A one-dimensional cluster A₃B with contact forces

The real line holds three bosons A of mass 5 and one particle B of mass 1. H = Σpᵢ²/2mᵢ + Σgᵢⱼδ(xᵢ − xⱼ) over six pairs (ħ = 1), where g(AA) = −1 and g(AB) = −2. Is A₃B stable, and where is the bottom E of its spectrum?

Decimal bounds, including those on the margin of stability, are rounded outwards (lower ones down, upper ones up). Percentages come from the printed bounds.

A pair of reduced mass μ has the cusp exp(−κ|x|), with κ = −μg: κ(AA) = 1 × 5/2 = 5/2 and κ(AB) = 2 × 5/6 = 5/3. So A₂ is bound at −½ × 5/2 × 1 = −5/4 and AB is bound at −½ × 5/3 × 2 = −5/3.

Hall–Post: the internal kinetic energy is the sum of the pairs' relative ones with weights (mᵢ + mⱼ)/16, and each weight divides that pair's energy. That gives E ≥ −3 × (5/4)/(5/8) − 3 × (5/3)/(3/8) = −58/3 ≥ −19.3334.

Barta: E is at least the least Hψ/ψ of any positive ψ. The product ψ of the six cusps cancels every δ, and decays in each gap at the rate a = Σκ of the pairs spanning it. With vᵢ = −∂ᵢ ln ψ/mᵢ, the two orderings up to reflection have
ordering | a | v | Hψ/ψ = −Σ½mv² | probability
AAAB | 20/3, 25/3, 5 | −4/3, −1/3, 2/3, 5 | −40/9 − 5/18 − 10/9 − 25/2 = −55/3 | 4/7
AABA | 20/3, 25/3, 20/3 | −4/3, −1/3, 5/3, 4/3 | −40/9 − 5/18 − 25/18 − 40/9 = −95/9 | 3/7
The least value, in AAAB, proves E ≥ −55/3 ≥ −18.3334. The probabilities go as 1/Πa, and averaging gives E ≤ −15.

The v need not be a gradient. Squaring ∂ᵢ + mᵢvᵢ proves E ≥ −max Σ½mv² whenever the separation speeds of two neighbours, before and after their exchange, add up to at least −2g: 2 for AA and 4 for AB. The optimum rounds to this, with v reversed and negated in mirror images.
ordering | v | Σ½mv²
AAAB | −1.29, −0.29, 0.71, 4.42 | 15.39895
AABA | −1.53, −0.53, 1.47, 1.76 | 15.37895
In AAAB, for instance, AA has 2 × 1 = 2 and AB has 3.71 + 0.29 = 4 with AABA. Hence E ≥ −15.39895.

For an upper bound, let the rate in a gap depend freely on the two groups that it separates: a = 7.2 for A–A₂B, 4.5 for B–A₃ and 8.7 for A₂–AB.
ordering | probability | v | Σ½mv² | contacts Σga
AAAB | 0.6154 | −1.44, −0.3, 0.84, 4.5 | 17.30 | −7.2 − 8.7 − 9 = −24.9
AABA | 0.3846 | −1.44, −0.3, 1.5, 1.44 | 11.72 | −7.2 − 17.4 − 14.4 = −39
The unrounded entries give E ≤ −15.1712, and sums of 3, 8 and 24 such functions, with identical particles told apart and then symmetrized, give −15.2035, −15.2241 and −15.2283 (1.0 s).

Against E ≤ −15.2283, relative gaps are 27% for Hall–Post, 20% for Barta and 1.1% for the unrounded v, whose bound is −15.3922 (7 ms). Uncertified, the optimum's multipliers (and the trial state) give probability 0.666 (0.628) to AAAB and 0.334 (0.372) to AABA, while ⟨δ⟩ is 4.05 (4.15) for AA and 3.10 (3.00) for AB.

The same bound on the fragments gives thresholds of at least −6.4064 for A + A₂B, −5 for B + A₃ and −35/12 for A₂ + AB. So A₃B is stable, by at least 8.8219, or about 58% of |E|.